An exciton in a polarizable monolayer in a magnetic field

The Rytova–Keldysh attraction with screening length r₀ = 5 is v = ∫₀^∞ e^(−t) dt/√(r² + 25t²). In excitonic units the relative motion in the continuum plane has H = −½∇² + V, with V = −v + 0.005r² for equal masses and zero pseudomomentum in a field B = 0.2. Enclose E, the second level with angular momentum m = 1.

Bounds are rounded outwards (lower ones down, upper ones up), and coefficients so as to lower each tangent and raise the parabola. Gaps and percentages come from the printed numbers.

On radial functions, with measure r dr, H = −½(d²/dr² + (1/r)d/dr) + 0.5/r² + V. Near 0, v ≈ 0.2 ln(5.615/r) + 0.04r, and far out v ≈ 1/r − 25/r³. Since V ≥ −1/r, the Coulomb level with one node, n = 5/2, gives E ≥ −1²/(2·2.5²) = −2/25. V is convex in 1/r, so it lies above its tangent at r = 4.5, 0.2541 − 1.42/r. Hence E ≥ 0.2541 − 1.42²/(2·2.5²) ≥ 0.0927. V is concave in r², so it lies below the parabola −0.1814 + 0.006372r² that touches at r = 6. Its frequency is ω = √0.012744, so E ≤ −0.1814 + 4ω ≤ 0.2702.

Some values, each from the unrounded v:
r | r·v | V | tangent | parabola
0.2 | 0.135 | −0.674 | −6.85 | −0.181
0.5 | 0.251 | −0.501 | −2.59 | −0.180
1 | 0.379 | −0.374 | −1.17 | −0.175
3 | 0.637 | −0.167 | −0.219 | −0.124
4 | 0.705 | −0.0962 | −0.101 | −0.0794
5 | 0.755 | −0.0259 | −0.0299 | −0.0221
8 | 0.846 | 0.214 | 0.0766 | 0.226
10 | 0.881 | 0.412 | 0.112 | 0.456
30 | 0.977 | 4.47 | 0.207 | 5.55

Temple's E ≥ ⟨H⟩ − variance/(ρ − ⟨H⟩) needs a floor ρ under all but two levels of m = 1. The tangent at r = 5.5, with n = 7/2, gives 0.4159 − 2.231²/(2·3.5²) ≥ 0.2127, which is below E. Counting nodes in a staircase below V gives ρ = 0.446.

Lehmann's and Ritz's bounds from r (1 + αr)exp(−αr), with a geometric sequence of α chosen afresh in each row. The moments (uncertified) are Ritz's, and the variance is that of the mixture with the highest Temple bound. Gaps are relative to the last ⟨v⟩.
functions | first α | ratio | ⟨r⟩ | ⟨v⟩ | variance | lower | upper | gap/⟨v⟩ | seconds, given the α
2 | 0.63 | 1.2 | 5.96 | 0.165 | 0.018 | 0.17 | 0.28 | 0.66 | 0.02
3 | 0.75 | 1.2 | 5.73 | 0.163 | 0.0057 | 0.220 | 0.249 | 0.17 | 0.02
4 | 0.9 | 1.2 | 5.34 | 0.169 | 0.0032 | 0.228 | 0.241 | 0.078 | 0.02
6 | 0.7 | 1.2 | 5.43 | 0.166 | 4.2e-4 | 0.2362 | 0.2380 | 0.011 | 0.03
9 | 0.6 | 1.2 | 5.42 | 0.166 | 7.0e-5 | 0.23736 | 0.23756 | 0.0012 | 0.04
13 | 0.4 | 1.2 | 5.41 | 0.166 | 2.0e-5 | 0.237478 | 0.237519 | 2.5e-4 | 0.05
18 | 0.3 | 1.2 | 5.41 | 0.166 | 3.8e-7 | 0.2375117 | 0.2375136 | 1.1e-5 | 0.07

So 0.2375117 ≤ E ≤ 0.2375136. Half of the variance comes from r < 6.4 with two functions, and from r < 10 with 18. Relative to ⟨v⟩, the earlier lower bounds fall short of the best upper one by 191% (Coulomb) and 87% (tangent).

Varying r₀:
r₀ | tangent | parabola | lower | upper
1.75 | 0.0486 | 0.244 | 0.18252 | 0.18254
3.5 | 0.0756 | 0.2591 | 0.21746 | 0.21750
5 | 0.0927 | 0.2702 | 0.23751 | 0.23752
7 | 0.1099 | 0.2823 | 0.25678 | 0.25683
14 | 0.1461 | 0.3096 | 0.29511 | 0.29516